Bound states of a waveguide junction with three leads

· ↑ · · A ·
← B C · D ·
· E F G H I
· J · K L ·
M N · · · ·
· O → · · ·

The lettered columns are 3, 3, 1, 2, 3 and 2 wide, and the rows, from the top, 3, 3, 1, 3, 2 and 1 high. Each arrow continues its row or column to infinity. With hard walls, bound the eigenvalues λₙ of −∇² below the continuum.

Bounds are rounded outwards (lower ones down, upper ones up). Gaps and binding energies come from the printed numbers.

The leads are 1 and 3 wide, so the continuum's edge is π²/9 = 1.096623. Hersch's method gives each shared border its own number p, and adds p∫ψ² over that border to the energy on one side and −p∫ψ² on the other, which changes nothing in total. Each piece then separates into intervals with these Robin coefficients at their ends (∞ at walls), and λ₁ is at least the lowest piece's level. The table gives each interval's two coefficients and its ground state, with rounded constants and coordinates measured within the piece, and adds up the exact levels, each rounded down.

piece | x ends: ground state | y ends: ground state | level ≥
A | (∞, ∞): sin(πx/3) | (−0.7, ∞): sinh(0.676(3−y)) | 1.096 − 0.458 = 0.638
B | (0.67, 0.9): cos(0.605x − 0.84) | (0.4, 0.67): cos(0.521y − 0.65) | 0.366 + 0.271 = 0.637
C | (−0.9, ∞): sin(0.542(1−x)) | (0.2, ∞): sin(0.627(3−y)) | 0.294 + 0.392 = 0.686
D | (∞, ∞): sin(πx/3) | (−0.6, 0.7): sinh(0.597(3−y) + 1.3) | 1.096 − 0.357 = 0.739
E | (∞, 1.2): sin(0.843x) | (0.6, −0.4): sinh(0.194y + 0.33) | 0.710 − 0.038 = 0.672
F | (−1.2, 1.5): sinh(1.17(1−x) + 1.0) | (∞, −0.2): sin(1.43y) | −1.374 + 2.050 = 0.676
G | (−1.5, −0.9): cosh(1.53(2−x) − 0.68) | (0.4, ∞): sin(1.79(1−y)) | −2.330 + 3.206 = 0.876
H | (0.9, 3): sin(0.738(3−x) + 0.24) | (−0.3, 0.6): sin(0.330(1−y) + 0.50) | 0.544 + 0.109 = 0.653
I | (−3, ∞): sinh(3.00(2−x)) | (∞, ∞): sin(πy) | −9.000 + 9.869 = 0.869
J | (∞, ∞): sin(πx/3) | (0.4, −0.6): cosh(0.607y + 0.79) | 1.096 − 0.368 = 0.728
K | (∞, 0.1): sin(0.844x) | (∞, −0.4): sinh(0.263y) | 0.712 − 0.070 = 0.642
L | (−0.1, ∞): sin(0.451(3−x)) | (∞, 0.3): sin(0.665y) | 0.203 + 0.442 = 0.645
M | (∞, −1.3): sinh(1.30x) | (∞, ∞): sin(πy/2) | −1.688 + 2.467 = 0.779
N | (1.3, ∞): sin(0.854(3−x)) | (1, −0.4): sinh(0.268y + 0.27) | 0.728 − 0.072 = 0.656
O | (∞, 3.04): sin(0.947x) | (∞, −1): y | 0.896

The lead at O, with p = −3.04, has π² − 3.04² ≥ 0.628 and the leads at B, with p = −0.67, have π²/9 − 0.67² ≥ 0.647. So λ₁ ≥ 0.628.

Cutting off a lead 1.5 widths down with a Robin wall of coefficient κ leaves a tail that costs at least its threshold minus κ². So λₙ is at least the smaller of that and the cut region's n-th level, which finite elements bound by Lehmann–Goerisch. The same functions, with tails that decay at the rate κ, give upper bounds. Binding is the edge minus the upper bound.

n | widest lead's κ | lower | upper | binding/edge | gap/binding
1 | 0.6191 | 0.713137 | 0.713167 | 35.0% | 0.0078%
2 | 0.501 | 0.845464 | 0.845474 | 22.9% | 0.0040%

Neumann cuts at the arrows' tails (Robin ones in narrower leads) leave level 3 at or above 1.114, so exactly two levels lie below the edge. The maps give the trial probabilities in percent (uncertified), with the sign of ψ, or ± where both signs matter.

n = 1, with 16% in the leads:
 ·  ·  ·  · <1  ·
 · 67  3  · <1  ·
 · 10 <1 <1 <1 <1
 ·  4  · <1 <1  ·
<1 <1  ·  ·  ·  ·
 · <1  ·  ·  ·  ·

n = 2, with under 1% in the leads:
  ·   ·   ·   ·  <1   ·
  ·  <1  <1   · +10   ·
  ·  <1  <1  +3 +19  <1
  ·  <1   · +17 +51   ·
 <1  <1   ·   ·   ·   ·
  ·  <1   ·   ·   ·   ·